Stark shift of phenyl isothiocyanate at 1 kV/cm

Treat phenyl isothiocyanate (SMILES S=C=Nc1ccccc1), with the dihedral C–C–N–C near 0°, as a rigid rotor with principal axes a, b and c, ignoring nuclear spin and any torsion or inversion (whose tunnelling can average away a component of a real dipole). Its calculated dipole (B3LYP/def2-SVPD) is 3.26 D along the a axis and 0.1 D along the b axis. With no angular momentum about the field, a state is a function of the field's direction n = (x, y, z) in the frame (a, b, c). In GHz, with its rounded rotational constants, a coupling of 0.5034 per D·kV/cm and L = −i n×∇ on the unit sphere,

H = 5.52 L_x² + 0.599 L_y² + 0.54 L_z² − 1.64x − 0.05y.

Bound its lowest eigenvalue E, and how well 1 kV/cm orients the dipole. All claims are about this model, not about experiment.

Bounds, including derived ones and any figure marked "at least", are rounded outwards (lower ones down, upper ones up), and the field term's minimum is rounded down. Gaps and percentages come from the printed bounds.

The field term alone gives E ≥ −1.64077. To use the kinetic energy, take Barta's bound E ≥ min Hψ/ψ with ψ = exp(k·n). The linear part of this local energy is (1.139k_x − 1.64)x + (6.06k_y − 0.05)y, when k_z = 0, and the rest is −5.52(n×k)_x² − 0.599(n×k)_y² − 0.54(n×k)_z². Cancelling the linear part, with k ≈ (1.44, 0.00825, 0), proves E ≥ −1.243. The better choice k = (0.9, 0.007, 0) has

Hψ/ψ ≈ −0.6149x − 0.00758y − 3×10⁻⁵ x² + 0.0068xy − 0.4374y² − 0.48546z².

Add 0.4855(x² + y² + z² − 1), which is zero, and complete the squares:

0.4855(x + 0.007008y − 0.6333)² + 0.04808(y − 0.03402)² + 3.952×10⁻⁵ z² − 0.68026.

Done in exact fractions, this gives E ≥ −0.6803.

From above, k = (1.1, 0, 0) has |⟨n⟩| = coth 2|k| − 1/(2|k|) = 0.570314, with |k| = 1.10000, and energy (0.570314/1.10000)(0.5695·1.1² + 3.03·0² − 1.64·1.1 − 0.05·0). Hence E ≤ −0.5780.

For a convergent ladder, keep the spherical harmonics up to J, and within the rest replace the field term by its minimum, about −1.64077. That lowers H and leaves only shell J + 1 coupled; higher shells lie above 0.54(J + 2)(J + 3) − 1.64077. At J = 0 the coupled levels solve E = −1.64²/[3(−0.502 − E)] − 0.05²/[3(4.419 − E)], the rest of shell 1 lies at 4.478, and the bound is the least of all these.

J | lower | Ritz (upper) | gap/|E| | time
0 | −1.3 | 0 | 223% | 4 ms
1 | −0.617 | −0.535 | 14% | 5 ms
2 | −0.5833 | −0.5817 | 0.27% | 5 ms
3 | −0.582952 | −0.582940 | 0.0021% | 6 ms
4 | −0.58294956 | −0.58294952 | 6.9×10⁻⁶% | 7 ms

So the exponentials miss E by 17% from below and 0.85% from above, and the ladder passes them at J = 1 and J = 2. Second-order perturbation theory, −(1.64²/1.139 + 0.05²/6.06)/3 = −0.787, is too low by at least 0.20. Harmonic libration about the field, with quanta 1.331 and 1.407, gives half their sum less 1.64077, or −0.2718, too high by at least 0.31. Taken alone, the dipole along a gives [−0.58285, −0.58284] and the dipole along b gives [−0.00013752, −0.00013751]; their sum is too low by at least 2.7×10⁻⁵.

E is concave in the field, and its slope against the relative field is −√(1.64² + 0.05²)⟨cos⟩, for the angle between dipole and field. At 0.99 and 1.01 kV/cm it is at least −0.573602 and −0.592335, against at most −0.582949 midway. So (−0.573602 + 0.582949)/0.01 ≤ √(1.64² + 0.05²)⟨cos⟩ ≤ (−0.582949 + 0.592335)/0.01, and for phenyl isothiocyanate ⟨cos⟩ lies in [0.5696, 0.5721]. The last Ritz state has ⟨n⟩ = (0.571, 0.004, 0), uncertified, for a dipole along (1, 0.03, 0). The next eigenvalue of this H, 1.139 above E without a field, lies in [1.399524, 1.399526] by the last row's matrices, which is 1.98247 to 1.98248 above it.

Gaps and ratios use the printed bounds unless stated. Intermediate decimals and uncertified values are each rounded from full precision, but the libration estimate uses the printed ones. The comparisons with E use the table's best bounds, which are tighter than the worked exponentials'.